A sum of squares for the Ising model in a tilted field on a trigonal bipyramid

Each site has a spin ½ with Pauli matrices X, Y, Z, and a string is a product of these. Enclose the lowest eigenvalue E₀ of
  (a) H = Z₁Z₂ + Z₁Z₃ − 3Z₁Z₄ − 3Z₁Z₅ + Z₂Z₃ − 3Z₂Z₄ − 3Z₂Z₅ − 3Z₃Z₄ − 3Z₃Z₅ − 4X₁ − 4X₂ − 4X₃ − 5X₄ − 5X₅ − Z₁ − Z₂ − Z₃ − Z₄ − Z₅
  (b) H = Z₁Z₂ + Z₁Z₃ + 2Z₁Z₄ + 2Z₁Z₅ + Z₂Z₃ + 2Z₂Z₄ + 2Z₂Z₅ + 2Z₃Z₄ + 2Z₃Z₅ − X₁ − X₂ − X₃ − 2X₄ − 2X₅ − Z₁ − Z₂ − Z₃ − Z₄ − Z₅

Bounds are rounded outwards (lower ones down, upper ones up). Unless stated otherwise, percentages come from the rounded numbers as printed.

(a) Giving each term its own lowest eigenvalue, E₀ ≥ −48. The aim is to write the energy as a constant plus squares A†A, whose means cannot be negative. H is unchanged by the site permutations (1 2 3), (1 2) and (4 5). Average the ground state over the group that these generate, and write ≃ between operators that then have equal means. Then H ≃ 3Z₁Z₂ − 18Z₁Z₄ − 12X₁ − 10X₄ − 3Z₁ − 2Z₄. In A†A, two strings with real coefficients leave a cross term only if they commute, and a relative factor i reverses that. Take
  A₁ = 8 − 2Z₁Z₄ − 2Z₂Z₄ − 2Z₃Z₄ − 5X₄ − 2Z₄ + iY₃ + iY₁Z₅
    A₁†A₁ = 107 − 32Z₁Z₄ − 32Z₂Z₄ − 32Z₃Z₄ − 80X₄ − 32Z₄ + 8Z₁Z₂ + 8Z₁Z₃ + 8Z₁ − 4X₁Z₄Z₅ + 8Z₂Z₃ + 8Z₂ + 8Z₃ − 4X₃Z₄ + 2Y₁Y₃Z₅ ≃ 107 − 96Z₁Z₄ − 80X₄ − 32Z₄ + 24Z₁Z₂ + 24Z₁ − 4X₁Z₄Z₅ − 4X₁Z₄ + 2Y₁Y₂Z₄
  A₂ = 9 − 3Z₃Z₄ − 8X₃ − 4Z₃ + iY₁ − iY₃Z₅
    A₂†A₂ = 172 − 54Z₃Z₄ − 144X₃ − 72Z₃ + 24Z₄ + 6X₃Z₄Z₅ − 16Z₃Z₅ + 8X₃Z₅ − 2Y₁Y₃Z₅ ≃ 172 − 70Z₁Z₄ − 144X₁ − 72Z₁ + 24Z₄ + 6X₁Z₄Z₅ + 8X₁Z₄ − 2Y₁Y₂Z₄
Let W = 3A₁†A₁ + 2A₂†A₂, and compare it with the energy term by term:
operator | coefficient in W | in 24H
Z₁Z₂ | 3·24 = 72 | 72
Z₁Z₄ | 3·(−96) + 2·(−70) = −428 | −432
X₁ | 2·(−144) = −288 | −288
X₄ | 3·(−80) = −240 | −240
Z₁ | 3·24 + 2·(−72) = −72 | −72
Z₄ | 3·(−32) + 2·24 = −48 | −48
X₁Z₄Z₅ | 3·(−4) + 2·6 = 0 | 0
X₁Z₄ | 3·(−4) + 2·8 = 4 | 0
Y₁Y₂Z₄ | 3·2 + 2·(−2) = 2 | 0
1 | 3·107 + 2·172 = 665 | 0
So 24H ≃ W − 665 − 4Z₁Z₄ − 4X₁Z₄ − 2Y₁Y₂Z₄. As ⟨W⟩ ≥ 0 and no string's mean exceeds 1 in size, E₀ ≥ (−665 − 4 − 4 − 2)/24 = −225/8 = −28.125.

For an upper bound, take these blocks side by side (unnormalized, with Z = 1 on ↑):
  3|↑⟩ + |↓⟩ on site 1, with ⟨X₁⟩ = 3/5, ⟨Z₁⟩ = 4/5
  6|↑↑⟩ + 2|↑↓⟩ + 2|↓↑⟩ + |↓↓⟩ on sites 2 and 4, with ⟨X₂⟩ = ⟨X₄⟩ = 28/45, ⟨Z₂⟩ = ⟨Z₄⟩ = 7/9, ⟨Z₂Z₄⟩ = 29/45
  7|↑↑⟩ + 2|↑↓⟩ + 3|↓↑⟩ + |↓↓⟩ on sites 3 and 5, with ⟨X₃⟩ = 46/63, ⟨Z₃⟩ = 43/63, ⟨X₅⟩ = 34/63, ⟨Z₅⟩ = 53/63, ⟨Z₃Z₅⟩ = 37/63
A term's mean is the product of its parts' means in the blocks. This gives ⟨H⟩ = (4/5)·(7/9) + (4/5)·(43/63) − 3·(4/5)·(7/9) − 3·(4/5)·(53/63) + (7/9)·(43/63) − 3·(29/45) − 3·(7/9)·(53/63) − 3·(43/63)·(7/9) − 3·(37/63) − 4·(3/5) − 4·(28/45) − 4·(46/63) − 5·(28/45) − 5·(34/63) − 4/5 − 7/9 − 43/63 − 7/9 − 53/63 ≤ −26.9358.

Hence −28.125 ≤ E₀ ≤ −26.9358, a gap of 4.4% of the trial energy's depth below the spectrum's mean (at 0). Numerically (uncertified) E₀ ≈ −27.3486, so the lower bound has 65% of the slack. Of the unrounded lower bound's slack in the ground state, in shares rounded to add up, the squares in turn hold 27%, 43%, and the leftover terms 30%.

(b) Term by term, E₀ ≥ −27. Average as before. Then H ≃ 3Z₁Z₂ + 12Z₁Z₄ − 3X₁ − 4X₄ − 3Z₁ − 2Z₄. Take
  A₁ = 12 + 3Z₃Z₅ − 9X₃ − 8Z₃ − 4Z₅ + 4iY₃Z₄
    A₁†A₁ = 330 + 136Z₃Z₅ − 216X₃ − 216Z₃ − 144Z₅ + 24X₃Z₄Z₅ + 72X₃Z₅ + 72Z₃Z₄ − 64X₃Z₄ ≃ 330 + 208Z₁Z₄ − 216X₁ − 216Z₁ − 144Z₄ + 24X₁Z₄Z₅ + 8X₁Z₄
  A₂ = 9 + 3Z₁Z₄ + 3Z₂Z₄ + 3Z₃Z₄ − 4X₄ − iY₂Z₅
    A₂†A₂ = 125 + 54Z₁Z₄ + 54Z₂Z₄ + 54Z₃Z₄ − 72X₄ + 18Z₁Z₂ + 18Z₁Z₃ + 18Z₂Z₃ − 6X₂Z₄Z₅ ≃ 125 + 162Z₁Z₄ − 72X₄ + 54Z₁Z₂ − 6X₁Z₄Z₅
Let W = A₁†A₁ + 4A₂†A₂:
operator | in W | in 72H
Z₁Z₂ | 4·54 = 216 | 216
Z₁Z₄ | 208 + 4·162 = 856 | 864
X₁ | −216 | −216
X₄ | 4·(−72) = −288 | −288
Z₁ | −216 | −216
Z₄ | −144 | −144
X₁Z₄Z₅ | 24 + 4·(−6) = 0 | 0
X₁Z₄ | 8 | 0
1 | 330 + 4·125 = 830 | 0
So 72H ≃ W − 830 + 8Z₁Z₄ − 8X₁Z₄. Thus E₀ ≥ (−830 − 8 − 8)/72 = −47/4 = −11.75.

For an upper bound, take these blocks side by side:
  5|↑⟩ + |↓⟩ on site 1, with ⟨X₁⟩ = 5/13, ⟨Z₁⟩ = 12/13
  5|↑⟩ + |↓⟩ on site 2, with ⟨X₂⟩ = 5/13, ⟨Z₂⟩ = 12/13
  5|↑⟩ + |↓⟩ on site 3, with ⟨X₃⟩ = 5/13, ⟨Z₃⟩ = 12/13
  |↑⟩ + 5|↓⟩ on site 4, with ⟨X₄⟩ = 5/13, ⟨Z₄⟩ = −12/13
  |↑⟩ + 5|↓⟩ on site 5, with ⟨X₅⟩ = 5/13, ⟨Z₅⟩ = −12/13
This gives ⟨H⟩ = (12/13)·(12/13) + (12/13)·(12/13) + 2·(12/13)·(−12/13) + 2·(12/13)·(−12/13) + (12/13)·(12/13) + 2·(12/13)·(−12/13) + 2·(12/13)·(−12/13) + 2·(12/13)·(−12/13) + 2·(12/13)·(−12/13) − 5/13 − 5/13 − 5/13 − 2·(5/13) − 2·(5/13) − 12/13 − 12/13 − 12/13 + 12/13 + 12/13 = −1907/169 ≤ −11.2840.

Hence −11.75 ≤ E₀ ≤ −11.2840, a gap of 4.1% of the trial energy's depth below the spectrum's mean (at 0). Numerically E₀ ≈ −11.3650, so the lower bound has 83% of the slack. The squares hold 26%, 32%, and the leftover terms 42%.